A gap from dropping squares of the density: one C–H σ bond and one C–N π bond of the anion [CH-]=N

The anion CH₂N⁻ (SMILES [CH-]=N). Bond lengths in Å: C–N 1.28; C–H3 1.24. We keep 4 electrons in 4 localized RHF/6-31G orbitals, and freeze the other 12. Filled in the mean field: 1 = σ(C–H3), 2 = π(C–N). Empty: 3 = π*(C–N), 4 = σ*(C–H3).
H = Σ h_pq E_pq + ½ Σ (pq|rs) (E_pq E_rs − δ_qr E_ps), where E_pq = a†_p↑ a_q↑ + a†_p↓ a_q↓. It is defined by these rounded integrals, in millihartree, with h_pq = h_qp and (pq|rs) = (qp|rs) = (rs|pq). Any others are small, and are set to zero.
h11 = −1547, h22 = −1294, h33 = −1052, h44 = −911, h14 = −109, h23 = −65
(11|11) = 611, (11|22) = 316, (11|33) = 392, (11|44) = 571, (22|22) = 509, (22|33) = 478, (22|44) = 357, (33|33) = 537, (33|44) = 448, (44|44) = 595
(12|12) = 8, (13|13) = 20, (14|14) = 150, (23|23) = 138, (24|24) = 8, (34|34) = 22
(11|14) = −24, (11|23) = 75, (22|14) = 70, (22|23) = −73, (33|14) = 105, (33|23) = 20, (44|14) = 29, (44|23) = 82
(12|13) = 12, (12|24) = 7, (12|34) = 11, (13|24) = 10, (13|34) = 18, (14|23) = 30, (24|34) = 11

The aim is a proved window on the lowest singlet level of one symmetry, with a gap that comes from an operator below H whose levels can be written down. The exact low levels and their states were computed first, by diagonalization. No proof relies on them, but they were used to pose the problem, and help to choose the symmetry, where to start, which bounds to try or keep and when to stop. A ket such as |2ud0⟩ is the normalized, spin-adapted configuration with those occupations n1, n2, …, where u and d are single electrons that raise and lower the running spin by ½ (Condon–Shortley phases, creators in orbital order). Numbers are shown rounded, so 0.00 need not be exactly zero, and bounds are rounded outwards. Any number whose inputs aren't all shown comes from unrounded values, and a list of the lowest or largest may stop within a tie.

Setting up
Every term of H conserves the parity of n2 + n3. E₁ ≤ E₂ ≤ … are the levels of H on the 12 singlet configurations of 4 electrons with n2 + n3 even.
Measure energies from ⟨2200|H|2200⟩ = 2h11 + 2h22 + (11|11) + (22|22) + 4(11|22) − 2(12|12) = −2·1547 − 2·1294 + 611 + 509 + 4·316 − 2·8 = −3314. The mean field of |2200⟩, F_pq = h_pq + Σ_r n_r [(pq|rr) − ½(pr|rq)], has F11 = −312, F22 = −161, F33 = 530 and F44 = 787.
The lowest diagonal energies:
  |2200⟩ at 0
  ⟨2ud0|H|2ud0⟩ = F33 − F22 − (22|33) + 2(23|23) = 530 + 161 − 478 + 2·138 = 489 (π → π*)
  ⟨2020|H|2020⟩ = 2F33 − 2F22 + (22|22) + (33|33) − 4(22|33) + 2(23|23) = 2·530 + 2·161 + 509 + 537 − 4·478 + 2·138 = 792 (π² → π*²)
  ⟨u20d|H|u20d⟩ = F44 − F11 − (11|44) + 2(14|14) = 787 + 312 − 571 + 2·150 = 828 (σ → σ*)
  |udud⟩ at 944, |uudd⟩ at 1200

A trial state for E₁
Let ψ be the normalized lowest state in a trial space of selected configurations, with the mean μ (an upper bound), the residual r = (H − μ)ψ and the variance σ² = |r|². Select |2200⟩. Then μ = 0.0 and σ² = 44800. Adding a configuration f, with residual r and Δ = H_ff − μ, should lower μ by the second-order gain √(Δ²/4 + r²) − Δ/2 ≈ r²/Δ. Each addition cancels its share of σ², but brings new residuals.
Candidates to add:
  |2020⟩: r = 138, Δ = 792, gain 23, share 43%
  |uudd⟩: r = 35, Δ = 1200, gain 1.0, share 3%
  |udud⟩: r = −40, Δ = 944, gain 1.7, share 4%
  |0202⟩ (σ² → σ*²): r = 150, Δ = 1420, gain 16, share 50%
Add |2020⟩ and |0202⟩, the best two of these for μ. Then μ = −38.36 and σ² = 4240. If the first level is E and the second is at least β > μ, then ⟨(H − E)(H − β)⟩ ≥ 0 gives Temple's bound E ≥ μ − σ²/(β − μ), whose last term is the loss.

Dropping every square
For any occupations ν, put ρ_pp = n_p − ν_p and, for p < q, ρ_pq = E_pq + E_qp. With a and b running over these pairs, H = c + Σ u_a ρ_a + W, where W = ½ Σ (a|b) ρ_a ρ_b and u_pq = h_pq + Σ_r [ν_r (pq|rr) − ½(pr|rq)]. Any part of W with a positive definite matrix is a sum of squares and can be dropped, as in Onsager's argument.
Take ν from |2200⟩, so that u_pq = F_pq + ½ Σ_r (ν_r − 1)(pr|rq):
  u11 = −312 + ½(611 + 8 − 20 − 150) = −87.5
  u22 = −161 + ½(8 + 509 − 138 − 8) = 24.5
  u33 = 530 + ½(20 + 138 − 537 − 22) = 329.5
  u44 = 787 + ½(150 + 8 − 22 − 595) = 557.5
  u14 = 0 + ½(−24 + 7 − 18 − 29) = −32
  u23 = 0 + ½(12 − 73 − 20 − 11) = −46
There W has the mean ½ Σ (pq|pq)⟨ρ_pq²⟩ = 20 + 150 + 138 + 8 = 316, so c = −316. The matrix (a|b) is positive definite, by an exact check, so W ≥ 0. That leaves the one-electron operator −190 + Σ u_pq E_pq. Rotating the orbitals within each symmetry to diagonalize u turns its diagonal into −89.1, 17.7, 336.3 and 559.1. The lowest fillings in this sector:
  2200, one singlet: −190 − 2·89.08 + 2·17.71 = −332.7
  2110, one singlet: −332.74 − 17.71 + 336.29 = −14.2
  2020, one singlet: −332.74 − 2·17.71 + 2·336.3 = 304.4
So E₁ ≥ −333 and E₂ ≥ −15. With β = −15, E₁ ≥ −38.36 − 4244/23.36 = −221.

Keeping squares within bonds
To keep more, split the orbitals into pieces, and keep back from W some squares within single pieces. Borrow ½ε ρ_pq² for each pair across pieces, with ε the least whole number that makes the rest positive definite given Σ ρ_pp = 0. For such a pair u ρ_pq − ½ε ρ_pq² ≥ −(|u| + ε) m, where m can be n_p + n_q, 2 or 4 − n_p − n_q, and we take these for ν_p + ν_q below, at and above 2. What remains is a sum of independent pieces, whose levels add.
The pieces are (1,4) and (2,3). With nothing kept, ε = 0 and level 2 is β = −14, with the second singlet of (2,3). Each round scans a grid of multiples for each square, and a grid of changes to all of them at once. Each row is the best of one scan.
Changing these multiples of squares, with any others as they were (a negative one is borrowed):
  40(ρ14 + 0.2(ρ44 − ρ11))²: ε = 0, β = 63
  35(ρ23 + 0.3(ρ33 − ρ22))²: ε = 0, β = 138
  −100(ρ11 + ρ44)²: ε = 0, β = −14
  25(ρ14 + 0.2(ρ44 − ρ11))² and 25(ρ23 + 0.3(ρ33 − ρ22))²: ε = 0, β = 150
Keep 25(ρ14 + 0.2(ρ44 − ρ11))² and 25(ρ23 + 0.3(ρ33 − ρ22))². Level 2 then has the second singlet of (2,3). Another round finds nothing worth keeping.
Keeping 25(ρ14 + 0.2(ρ44 − ρ11))² + 25(ρ23 + 0.3(ρ33 − ρ22))², an exact check allows ε = 0. The pairs across pieces take c to −316 and the u_pp to −87.5, 24.5, 329.5 and 557.5. Each piece's levels, for 0, 1, 2, … electrons:
  (1,4): 179; 113, 767; singlets 47, 750, 1358 and triplet 649; 583, 1237; 1119
  (2,3): −40; 2, 327; singlets 41, 419, 700 and triplet 314; 356, 681; 668
The lowest sums that can be a singlet:
  nothing excited: −316 + 46.7 + 41.1 = −228.2
  the second singlet of (2,3): −316 + 46.7 + 419 = 149.7
  one electron in (1,4) and three electrons in (2,3): −316 + 113.28 + 355.96 = 153.2
So E₁ ≥ −229 and E₂ ≥ 149. With β = 149, E₁ ≥ −38.36 − 4240/187 = −61.1.
Keeping the Coulomb terms was also tried, but no try beats the β = −167 of a diagonal bound without them (computed), so it isn't used. Treating the lowest few configurations exactly was also tried, and gives β = 408 in the best try (computed), but the simpler bounds above are kept.

Improving the trial state for E₁
Candidates to add:
  |2ud0⟩: r = −0.1631·131.5 = −21.45, Δ = 527, gain 0.87, share 11%
  |uudd⟩ (σ π → π* σ*): r = 0.981·34.6 − 0.163·52 − 0.10·52 = 20.3, Δ = 1238, gain 0.33, share 10%
  |udud⟩: r = −0.981·40 + 0.163·8 + 0.10·8 = −37.1, Δ = 982, gain 1.4, share 32.5%
  |u02d⟩: r = −0.163·83.4 = −13.6, Δ = 1686, gain 0.11, share 4%
  |0220⟩: r = 0.981·20 − 0.10·22 − 0.16·8 = 16, Δ = 1342, gain 0.19, share 6%
  |0022⟩ (σ² π² → π*² σ*²): r = −0.163·150 − 0.101·138 = −38.4, Δ = 2306, gain 0.64, share 35%
Add all but |uudd⟩ and |u02d⟩, the best four of these for the window. Then μ = −41.68 and σ² = 404. So E₁ ≥ −41.683 − 404/190.7 = −43.81. Choosing by gain gives μ = −41.633, σ² = 505, E₁ ≥ −44.29. From here, aim for a window of at most 1 on E₁.
Candidates to add:
  |u20d⟩: r = −5.9, Δ = 870, gain 0.040, share 9%
  |uudd⟩: r = 12.8, Δ = 1242, gain 0.13, share 41%
  |u02d⟩: r = −12.24, Δ = 1690, gain 0.089, share 37%
  |0ud2⟩: r = 5.6, Δ = 1979, gain 0.016, share 8%
This step's goal is to bring the window on E₁ below 0.92. Steps of one configuration were tried first, but the best falls short of that. Add |uudd⟩ and |u02d⟩, the best two of these for the window. Then μ = −41.930 and σ² = 68.7. So E₁ ≥ −41.9298 − 68.7/191 = −42.290.

Result
So E₁ lies in [−42.29, −41.929], a window of 0.361. Diagonalization gives E₁ = −41.9838 and E₂ = 423 (computed).
Temple's loss with each β, for the states with σ² = 4240 and 68.7:
  no squares kept, β = −15: 180 and 2.6
  squares within bonds, β = 149: 23 and 0.36
  the exact E₂, β = 423: 9.2 and 0.15

A second case: one C=N bond and one lone pair of the anion [CH-]=N with its N–C–H3 angle at 105°

The anion CH₂N⁻ (SMILES [CH-]=N), with its N–C–H3 angle set to 105°. Bond lengths in Å: C–N 1.28. We keep 6 electrons in 5 localized RHF/6-31G orbitals, and freeze the other 10. Filled in the mean field: 1 = σ(C–N), 2 = sp(C), 3 = π(C–N). Empty: 4 = π*(C–N), 5 = σ*(C–N).
Now H has these integrals:
h11 = −3463, h22 = −2321, h33 = −2413, h44 = −2237, h55 = −2039, h12 = −105, h15 = 9, h25 = −125, h34 = −32
(11|11) = 821, (11|22) = 422, (11|33) = 559, (11|44) = 544, (11|55) = 716, (22|22) = 637, (22|33) = 357, (22|44) = 473, (22|55) = 466, (33|33) = 507, (33|44) = 478, (33|55) = 521, (44|44) = 537, (44|55) = 548, (55|55) = 685
(12|12) = 14, (13|13) = 67, (14|14) = 26, (15|15) = 158, (23|23) = 21, (24|24) = 59, (25|25) = 37, (34|34) = 138, (35|35) = 27, (45|45) = 41
(11|12) = −6, (11|15) = −61, (11|25) = 57, (11|34) = −44, (22|12) = 15, (22|15) = 86, (22|25) = −27, (22|34) = 110, (33|12) = −3, (33|15) = −59, (33|25) = 35, (33|34) = −72, (44|12) = 6, (44|15) = 13, (44|25) = 18, (44|34) = 18, (55|12) = −3, (55|15) = −27, (55|25) = 36, (55|34) = −17
(12|15) = 22, (12|25) = 12, (12|34) = 17, (13|14) = −6, (13|23) = 10, (13|24) = 27, (13|35) = −10, (13|45) = 45, (14|23) = 12, (14|24) = 13, (14|35) = 25, (14|45) = 5, (15|25) = −16, (15|34) = 112, (23|24) = 33, (23|35) = 10, (23|45) = 10, (24|35) = 9, (24|45) = 23, (25|34) = −18, (35|45) = 1

The aim is a proved window on the lowest singlet level of one symmetry, with a gap that comes from an operator below H whose levels can be written down. Again the exact levels and states were used to pose the problem, and help to choose the symmetry, where to start, which bounds to try or keep and when to stop.

Setting up
Every term of H conserves the parity of n3 + n4. E₁ ≤ E₂ ≤ … are the levels of H on the 28 singlet configurations of 6 electrons with n3 + n4 even.
Measure energies from ⟨22200|H|22200⟩ = 2h11 + 2h22 + 2h33 + (11|11) + (22|22) + (33|33) + 4(11|22) + 4(11|33) + 4(22|33) − 2(12|12) − 2(13|13) − 2(23|23) = −2·3463 − 2·2321 − 2·2413 + 821 + 637 + 507 + 4·422 + 4·559 + 4·357 − 2·14 − 2·67 − 2·21 = −9281. The mean field of |22200⟩ has F11 = −761, F22 = −161, F33 = −162, F44 = 530, F55 = 1145 and F12 = −112, with the rest at most 1 in size.
The lowest diagonal energies:
  |22200⟩ at 0
  ⟨22ud0|H|22ud0⟩ = F44 − F33 − (33|44) + 2(34|34) = 530 + 162 − 478 + 2·138 = 490 (π → π*)
  ⟨20220|H|20220⟩ = 2F44 − 2F22 + (22|22) + (44|44) − 4(22|44) + 2(24|24) = 2·530 + 2·161 + 637 + 537 − 4·473 + 2·59 = 782 (sp(C)² → π*²)
  ⟨22020|H|22020⟩ = 2F44 − 2F33 + (33|33) + (44|44) − 4(33|44) + 2(34|34) = 2·530 + 2·162 + 507 + 537 − 4·478 + 2·138 = 792 (π² → π*²)
  |2u20d⟩ at 914

A trial state for E₁
Select |22200⟩. Then μ = 0.0 and σ² = 94900.
Candidates to add:
  |22020⟩: r = 138, Δ = 792, gain 23, share 20%
  |2uudd⟩: r = −47, Δ = 1294.5, gain 1.7, share 2%
  |20220⟩: r = 59, Δ = 782, gain 4.4, share 4%
  |u2udd⟩ (σ π → π* σ*): r = 151, Δ = 1861.5, gain 12, share 24%
  |u2dud⟩: r = −137, Δ = 1728.5, gain 11, share 20%
  |02202⟩ (σ² → σ*²): r = 158, Δ = 2770, gain 9.0, share 26%
Add all but |2uudd⟩ and |20220⟩, the best four of these for μ. Then μ = −46.1 and σ² = 13100.

Dropping every square
Take ν from |22200⟩, so that u_pq = F_pq + ½ Σ_r (ν_r − 1)(pr|rq):
  u11 = −761 + ½(821 + 14 + 67 − 26 − 158) = −402
  u22 = −161 + ½(14 + 637 + 21 − 59 − 37) = 127
  u33 = −162 + ½(67 + 21 + 507 − 138 − 27) = 53
  u44 = 530 + ½(26 + 59 + 138 − 537 − 41) = 352.5
  u55 = 1145 + ½(158 + 37 + 27 − 41 − 685) = 893
  u25 = 0 + ½(22 − 27 + 10 − 23 − 36) = −27
  u34 = 1 + ½(−6 + 33 − 72 − 18 − 1) = −31
  u12 = −101, u15 = −18.5
There W has the mean ½ Σ (pq|pq)⟨ρ_pq²⟩ = 26 + 158 + 59 + 37 + 138 + 27 = 445, so c = −445. The matrix (a|b) is positive definite, by an exact check, so W ≥ 0. That leaves the one-electron operator −1 + Σ u_pq E_pq. Rotating the orbitals within each symmetry to diagonalize u turns its diagonal into −421.0, 144.9, 49.8, 355.7 and 894.1. The lowest fillings in this sector:
  22200, one singlet: −1 − 2·421.0 + 2·144.9 + 2·49.8 = −453.6
  22110, one singlet: −453.6 − 49.8 + 355.7 = −147.7
  20220, one singlet: −453.6 − 2·144.91 + 2·355.68 = −32.1
So E₁ ≥ −454 and E₂ ≥ −148. With β = −148, which isn't above μ, there's no bound yet.

Keeping the Coulomb terms
For a diagonal bound, keep back C = ½κ Σ (pp|qq) ρ_pp ρ_qq − ½η Σ ρ_pp² from W, and borrow ½ε ρ_pq² for each p < q, with ε large enough that the rest is positive definite given Σ ρ_pp = 0. Since ρ_pq is at most m = 2 − |n_p + n_q − 2| in size, H is at least the diagonal B = c + Σ u_pp ρ_pp + C − Σ |u_pq| m − ½ε Σ m². Scan 21 pairs of κ and η. With β for level 2 of B, these rows have the best pair and some others:
  κ = 0 and η = 0: ε = 0, β = −298.5
  κ = 0.5 and η = 0: ε = 100.5, β = −1211
  κ = 0.8 and η = 0: ε = 613.5, β = −8084
  κ = 1 and η = 5: ε = 7446, β = −103719
  κ = 1 and η = 10: ε = 3597, β = −49843
  κ = 1 and η = 20: ε = 1673.5, β = −22934
  κ = 1 and η = 40: ε = 713, β = −9527
With κ = 0 and η = 0, an exact check allows ε = 0, and B is lowest in this sector for these occupations:
  22200, one singlet: −445 + 0 + 0 − 153 + 0 = −598
  22110, one singlet: −445 + 299.5 + 0 − 153 + 0 = −298.5
  20220, one singlet: −445 + 451 + 0 − 239 + 0 = −233
So E₁ ≥ −598 and E₂ ≥ −299. With β = −299, which isn't above μ, there's no bound yet.

Giving the squares back to the lowest configurations
On |22200⟩, |22ud0⟩, |20220⟩, |22020⟩, |2u20d⟩ and |ud220⟩, B is −598, −298.5, −233, 1, 85.5 and 287.5, whereas H_ff is 0, 490, 782, 792, 914 and 1006. On the rest, B ≥ 384. Of five such sets of lowest configurations that were tried, this one best combines a wide gap with a small matrix.
Let i and j run over a model space, and on the span of the other configurations let H be at least a diagonal matrix with entries b_f > e. Completing the square in their amplitudes folds them into the effective Hamiltonian M_ij = H_ij − Σ_f H_if H_fj/(b_f − e) (Löwdin's partitioning). As H − e has no more negative eigenvalues than M − e, and M falls as e rises, level k is at least the lesser of e and M's k-th eigenvalue.
Fold into |22200⟩, |22ud0⟩, |20220⟩, |22020⟩, |2u20d⟩ and |ud220⟩, with b_f = B_f and e = 265. This e is a round value near the best one, which was found numerically. The largest terms:
  |2uudd⟩: couplings −47, −37, −16, −31, −115, 31; H_ff = 1294.5, b_f − e = 120
  |2udud⟩: couplings 9, 2.8, 11, 38, 112, −46; H_ff = 1157.5, b_f − e = 120
  |2u02d⟩: couplings 0, −45, 14, −66, 138, 10; H_ff = 1552, b_f − e = 419.5
  |u220d⟩: couplings 0, 179, 0, 0, 83, −23; H_ff = 1506, b_f − e = 358
  |u2udd⟩: couplings 151, 70, 0, 194, −6.1, 11; H_ff = 1861.5, b_f − e = 657.5
  |u202d⟩: couplings 0, 199, 0, 182, 0, −10; H_ff = 2327, b_f − e = 957
  |02220⟩: couplings 26, 8.5, 14, 67, 0, −151; H_ff = 1816, b_f − e = 543
Then:
  M11 = 0 − 151²/657.5 − 137²/657.5 − 47²/120 − … = −103
  M22 = 490 − 179²/358 − 199²/957 − 158²/1878.5 − … = 314
  M33 = 782 − 197²/871 − 158²/2240 − 41²/504 − … = 718
  M44 = 792 − 194²/657.5 − 182²/957 − 38²/120 − … = 646
  M24 = 129 − 199·182/957 − 70·194/657.5 − 37·31/120 + … = 49
M's lower triangle:
  |22200⟩: −103
  |22ud0⟩: −42, 314.3
  |20220⟩: 48, −50, 718
  |22020⟩: 70, 49.4, 13, 645.6
  |2u20d⟩: −53, −103.5, −8, −40.3, 584
  |ud220⟩: −1, 65, −162, 27, 64.5, 933
Its lowest eigenvalues are −122, 273, 557.5, 650 and 698. So E₂ ≥ 265. With β = 265, E₁ ≥ −46.1 − 13100/311 = −89.
Keeping squares within bonds was also tried, and gives β = −310 (computed), so it isn't used.

Improving the trial state for E₁
Candidates to add:
  |22ud0⟩: r = −0.1487·128.7 − 0.068·62 − 0.050·70 + 0.984·1.4 = −25, Δ = 536, gain 1.2, share 5%
  |22002⟩: r = 0.984·27 − 0.15·41 + 0.068·65 − 0.051·67 + … = 23.6, Δ = 1822, gain 0.31, share 4%
  |2uudd⟩ (sp(C) π → π* σ*): r = −0.984·46.77 + 0.149·31.2 − 0.050·91.5 + 0.068·25 = −44.25, Δ = 1341, gain 1.5, share 15%
  |20220⟩: r = 0.984·59 − 0.15·21 = 55, Δ = 828, gain 3.6, share 23%
  |20202⟩ (sp(C)² → σ*²): r = 0.984·37 − 0.051·14 = 35.7, Δ = 2190, gain 0.58, share 10%
  |u202d⟩ (σ π² → π*² σ*): r = −0.1487·182.4 − 0.050·145 − 0.0676·73.5 = −39.3, Δ = 2373, gain 0.65, share 12%
  |ud202⟩: r = 0.984·22.6 + 0.051·136 − 0.068·27 − 0.050·22 = 26, Δ = 2210, gain 0.31, share 5%
  |02022⟩ (σ² π² → π*² σ*²): r = −0.1487·158 − 0.0676·137 − 0.050·151 − 0.051·138 = −47.3, Δ = 3666, gain 0.61, share 17%
Add all but |22ud0⟩ and |22002⟩, the best six of these for the window. Then μ = −53.1 and σ² = 2400. So E₁ ≥ −53.08 − 2400/318 = −60.7. Choosing by gain gives μ = −53.66, σ² = 2410, E₁ ≥ −61.3.

Result
The states that were shown but not kept give E₁ ≤ −53.6. So E₁ lies in [−60.7, −53.6], a window of 7.1. Diagonalization gives E₁ = −54.87 and E₂ = 390 (computed).
Temple's loss with each β, for the states with σ² = 13100 and 2400:
  no squares kept, β = −148: no bound
  Coulomb terms, β = −299: no bound
  folding, β = 265: 42 and 7.5
  the exact E₂, β = 390: 30 and 5.4